Sums of squares for the gap of a 5-state chain with a matrix-product ground state

On an infinite chain with the states |0⟩, |1⟩, |2⟩, |3⟩, |4⟩, Ω has amplitudes ⋯A(s₁)A(s₂)⋯, where
A(0) = [[0,0,1], [−2,0,0], [0,1,0]]
A(1) = [[1,0,0], [0,−2,0], [0,0,−1]]
A(2) = [[0,1,0], [0,0,−1], [−1,0,0]]
A(3) = [[0,1,0], [0,0,1], [−1,0,0]]
A(4) = [[0,0,1], [2,0,0], [0,1,0]]
In H = Σhᵢ, each h = P₁ + 3P₂ + P₃ acts on 2 adjacent sites. The P's project on the spans of these orthogonal vectors (squared norms in brackets):
P₁: φ₁ = |00⟩ + |12⟩ − |13⟩ − |40⟩ (4); φ₂ = |04⟩ + 2|21⟩ − 2|31⟩ − |44⟩ (10); φ₃ = |00⟩ + 2|04⟩ − |12⟩ − |13⟩ + |21⟩ + |31⟩ + |40⟩ + 2|44⟩ (14); φ₄ = 5|00⟩ − 8|04⟩ − 5|12⟩ + 5|13⟩ + 4|21⟩ − 4|31⟩ − 5|40⟩ + 8|44⟩ (260); φ₅ = 4|00⟩ + |04⟩ + 17|12⟩ + 17|13⟩ + 11|21⟩ + 11|31⟩ + 4|40⟩ + |44⟩ (854)
P₂: φ₆ = |10⟩ + |14⟩ − |23⟩ − |33⟩ (4); φ₇ = |22⟩ − |23⟩ − |32⟩ + |33⟩ (4); φ₈ = |01⟩ + |22⟩ + |23⟩ − |32⟩ − |33⟩ − |41⟩ (6); φ₉ = 4|01⟩ + 3|10⟩ − 3|14⟩ − 2|22⟩ − 2|23⟩ + 2|32⟩ + 2|33⟩ − 4|41⟩ (66); φ₁₀ = 4|01⟩ − |10⟩ − |14⟩ − 6|22⟩ − |23⟩ − 6|32⟩ − |33⟩ + 4|41⟩ (108)
P₃: φ₁₁ = |02⟩ − |03⟩ − |20⟩ − |34⟩ (4); φ₁₂ = |02⟩ + |11⟩ + |20⟩ − |30⟩ (4); φ₁₃ = |03⟩ + |11⟩ + 2|24⟩ + |30⟩ − |34⟩ (8); φ₁₄ = |11⟩ − |24⟩ + |30⟩ − |42⟩ − 2|43⟩ (8); φ₁₅ = 2|02⟩ − 3|03⟩ + 2|20⟩ + |24⟩ + 4|30⟩ + 3|34⟩ − 9|42⟩ + 6|43⟩ (160); φ₁₆ = 26|02⟩ + 25|03⟩ + 4|11⟩ − 22|20⟩ − 7|24⟩ + 8|30⟩ + 23|34⟩ + 7|42⟩ + 6|43⟩ (2528)
Bound the bulk gap Δ.

All bounds are rounded outwards (lower ones down, upper ones up). The percentage width comes from the printed bounds.

The entries of A(s₁)A(s₂) give the 2-site states that occur in Ω:
(1,1): −|02⟩ − |03⟩ + |11⟩ − 2|20⟩ + 2|24⟩ − 2|30⟩ + 2|34⟩ − |42⟩ − |43⟩
(1,2): |00⟩ + |04⟩ + |12⟩ + |13⟩ − 2|21⟩ − 2|31⟩ + |40⟩ + |44⟩
(1,3): −|01⟩ + |10⟩ + |14⟩ − |22⟩ + |23⟩ − |32⟩ + |33⟩ − |41⟩
(2,1): −2|01⟩ + 4|10⟩ − 4|14⟩ + |22⟩ + |23⟩ − |32⟩ − |33⟩ + 2|41⟩
(2,2): −2|02⟩ − 2|03⟩ + 4|11⟩ − |20⟩ − |24⟩ + |30⟩ + |34⟩ + 2|42⟩ + 2|43⟩
(2,3): −2|00⟩ − 2|04⟩ + 2|12⟩ − 2|13⟩ + |21⟩ − |31⟩ + 2|40⟩ + 2|44⟩
(3,1): −2|00⟩ + 2|04⟩ + |12⟩ + |13⟩ − |21⟩ − |31⟩ − 2|40⟩ + 2|44⟩
(3,2): −2|01⟩ − |10⟩ − |14⟩ − |22⟩ − |23⟩ − |32⟩ − |33⟩ − 2|41⟩
(3,3): −|02⟩ + |03⟩ + |11⟩ − |20⟩ − |24⟩ − |30⟩ − |34⟩ − |42⟩ + |43⟩
They span 9 of 25 dimensions. Products of length 2 span all 3×3 matrices and 3 sites have exactly 9 zero-energy states. So on any longer stretch those differ only by their end indices, and Ω is the infinite chain's only one.

The transfer map E(X) = ΣA(s)XA(s)ᵀ is [[1,2,2], [8,4,2], [2,2,1]] on X₁₁,X₂₂,X₃₃ and [[−2,0,0], [0,2,0], [−2,2,−1]] on X₁₂,X₂₃,X₃₁ (likewise transposed). From (x + 2)²(x + 1)⁴(x − 2)²(x − 8) = 0 its top eigenvalue is λ = 8, with left eigenvector L = diag(4, 3, 2) and right R = diag(2, 5, 2). The next in modulus is 2, so the correlation length is 0.721.

Upper bound. Superpose, with phases zˣ = e^(ikx), the states in which site x has B in place of A, where B(0) = 4e₂₃ − e₃₁, B(1) = 2e₂₁, B(2) = 2e₃₃, B(3) = 2e₃₃, B(4) = −4e₂₃ − e₃₁ in matrix units eᵢⱼ. A term of H feels only the copies with B under it, and each φ with N ≠ 0 contributes:
φ | N = ⟨φ|BA + zAB⟩ | weight × tr(N†LNR)/‖φ‖²
φ₁ | 8e₂₂ | 240
φ₂ | 8e₂₂ | 96
φ₃ | −2ze₁₁ − 4e₂₂ + (−10−4z)e₃₃ | 368/7 + (160/7) cos k
φ₄ | −24e₂₂ | 432/13
φ₅ | 34ze₁₁ + 68e₂₂ + (−54−44z)e₃₃ | 49008/427 + (9504/427) cos k
φ₆ | 4e₂₃ + (4+2z)e₃₁ | 132 + 48 cos k
φ₈ | (−8−8z)e₂₃ | 384 + 384 cos k
φ₉ | (−32−32z)e₂₃ | 6144/11 + (6144/11) cos k
φ₁₀ | −4e₂₃ + (20+14z)e₃₁ | 620/9 + (560/9) cos k
φ₁₁ | −4e₃₂ | 40
φ₁₂ | 2ze₁₃ + (−2−2z)e₂₁ − e₃₂ | 45/2 + 12 cos k
φ₁₃ | 2ze₁₃ + (−2−2z)e₂₁ + 3e₃₂ | 85/4 + 6 cos k
φ₁₄ | 2ze₁₃ + (−10−6z)e₂₁ + 3e₃₂ | 469/4 + 90 cos k
φ₁₅ | (−8−4z)e₂₁ + 24e₃₂ | 39 + (12/5) cos k
φ₁₆ | 8ze₁₃ + (−144−76z)e₂₁ − 60e₃₂ | 6112/79 + (4104/79) cos k
The sum 1997.4 + 1260.2 cos k, over λ²tr(LR) = 1728, is the energy per site: 0.4266 at k = π. Copies 0,1,2,3 sites apart overlap by 32/27, −1/27, 1/24, −25/1728, and the Fourier sum of all overlaps is the squared norm per site, 112/81. So Δ ≤ 0.309. The single mode Σₓe^(ikx)(Oₓ − ⟨O⟩)Ω with O = |0⟩⟨2| and k = 0 gives 1.09. Optimizing B on 1, 2, 3 sites (36, 180, 900 parameters, 6 s) gives Δ ≤ 0.269, 0.243, 0.240 at k = π.

Lower bounds. Let εₘ be the least nonzero level of m consecutive terms with open ends. Terms more than 1 apart commute, so their products are ≥ 0, and ‖h‖ ≤ 3. Squaring the block and adding its translates, as Knabe did, then gives Δ ≥ (mεₘ − 3)/(m − 1), which no length below makes positive. More flexibly, a semidefinite program makes Σᵢⱼhᵢhⱼ/(m − |i − j|) − γΣhᵢ/m + Y⊗1 − 1⊗Y ≥ 0 on the block, where Y acts on the excited states of m − 1 terms, within each class of strings that they connect. Over all translates Y cancels and only distant products are missing, so H² ≥ γH and Δ ≥ γ.
m | largest matrix | εₘ ≥ | unknowns in Y | γ | seconds
2 | 42 | 0.2049 | 51 | fails (≈ −0.40) | 0.05
3 | 209 | 0.2180 | 2301 | 0.208 | 7

What mattered at m = 3. Each version of that inequality is limited by a worst block state (uncertified), whose products at distance 0, 1, … add up to about the best γ, in units of its energy. With Y = 0 it has 21, 46, 33% of its energy on successive terms, whereas Y forces equal shares.
version | % of its energy in the leading parts of h | products by distance | γ
Y = 0 | P₃: 45, P₂: 31, P₁: 24 | 1.626, −2.017, 0.073 | none
no products beyond distance 1 | P₁: 52, P₃: 29, P₂: 19 | 1.382, −1.408 | none
full | P₁: 65, P₃: 24, P₂: 11 | 1.219, −1.087, 0.077 | 0.208
The best trial state puts 66, 11, 23% of its energy in P₁, P₂, P₃.

So 0.208 ≤ Δ ≤ 0.240, a width of 13% of the upper bound. A ring of 6 sites has gap 0.239 (uncertified).